55 electrons with spin and two valleys in a two-dimensional parabolic dot

N = 55 electrons with spin and two valleys have H = Σ½(pᵢ² + rᵢ²) + ΣV(rᵢⱼ) on ℝ², in oscillator units, with V = 1/r for each of 1485 pair distances r. E is the ground-state energy.

Bounds are rounded outwards (lower ones down, upper ones up), and the constants in the Onsager bound in the safe direction. Gaps come from the printed numbers.

Filling shells gives 4 × 1 + 8 × 2 + 12 × 3 + 16 × 4 + 15 × 5 = 195 for V = 0, of which 194 is internal. Keeping fractions x of the internal kinetic energy and y of the trap leaves 194√(xy).

Tangent: convexity in r² gives 1/r ≥ 3/(2 × 4.1) − r²/(2 × 4.1³). Over 1485 pairs that uses 55 × 1/4.1³ = 0.79802 of the trap, so E ≥ 1 + 194√0.20198 + 2227.5/4.1, at least 631.48.

Pairs: give them 0.3 of the kinetic energy and 0.88 of the trap, as 0.6p²/55 + 0.88r²/110 + 1/r each. Its levels are certified to be at least 0.3941 if even and 0.3948 if odd, and the Young diagram [4¹³,3] allows the most even pairs, (1485 − 270)/2 = 607.5. So E ≥ 1 + 194√(0.7 × 0.12) + 607.5 × 0.3941 + 877.5 × 0.3948 ≥ 643.07. Giving them everything, as Hall and Post do, yields 635.44.

Onsager: centre a countercharge 55 on the centre of mass, ρ = 0, with surface density ∝ √(5.3² − ρ²). In the plane its potential is at least 41.25π(1 − ρ²/56.18)/5.3, and its self-energy is 907.5π/5.3. Spreading each electron on a sphere of radius 5.3/√165 costs at most √165/5.3. As field energy is positive, ΣV + 0.870455 × ½Σρᵢ² ≥ 1 × (806.8854 − 133.2996) up to rounding, so E ≥ 1 + 194√0.129545 + 673.5858, at least 744.41.

From above, average the C(20, 15) determinants of least quanta at internal frequency Ω. By relative quanta q, with 1/r in units of √(πΩ/2):
q | pairs | ⟨1/r⟩ | product
0 | 427395/2432 | 1 | 175.738
1 | 220625/608 | 1/2 | 181.435
2 | 265455/1216 | 1/2 | 109.151
3 | 94025/304 | 3/8 | 115.985
4 | 5475/38 | 3/8 | 54.030
5 | 99225/608 | 5/16 | 51.000
6 | 71085/1216 | 5/16 | 18.268
7 | 6825/152 | 35/128 | 12.278
8 | 19845/2432 | 35/128 | 2.231
The sum is 720.116, so the energy is 1 + 97(Ω + 1/Ω) + 902.532√Ω, and Ω = 0.33 gives E ≤ 845.42.

Relative to the shift 845.42 − 195, the gaps are 33% for the tangent, 31% for pairs and 16% for Onsager, so 744.41 ≤ E ≤ 845.42.

For other N:
N | free | tangent point | tangent bound | radius | Onsager | Ω | upper
27 | 68 | 3.3 | 193.95 | 4.3 | 214.11 | 0.37 | 256.90
54 | 190 | 4.05 | 612.75 | 5.3 | 721.19 | 0.33 | 820.01
56 | 200 | 4.1 | 650.57 | 5.35 | 768.01 | 0.33 | 871.13
110 | 546 | 5.05 | 1989.85 | 6.6 | 2461.08 | 0.3 | 2692.10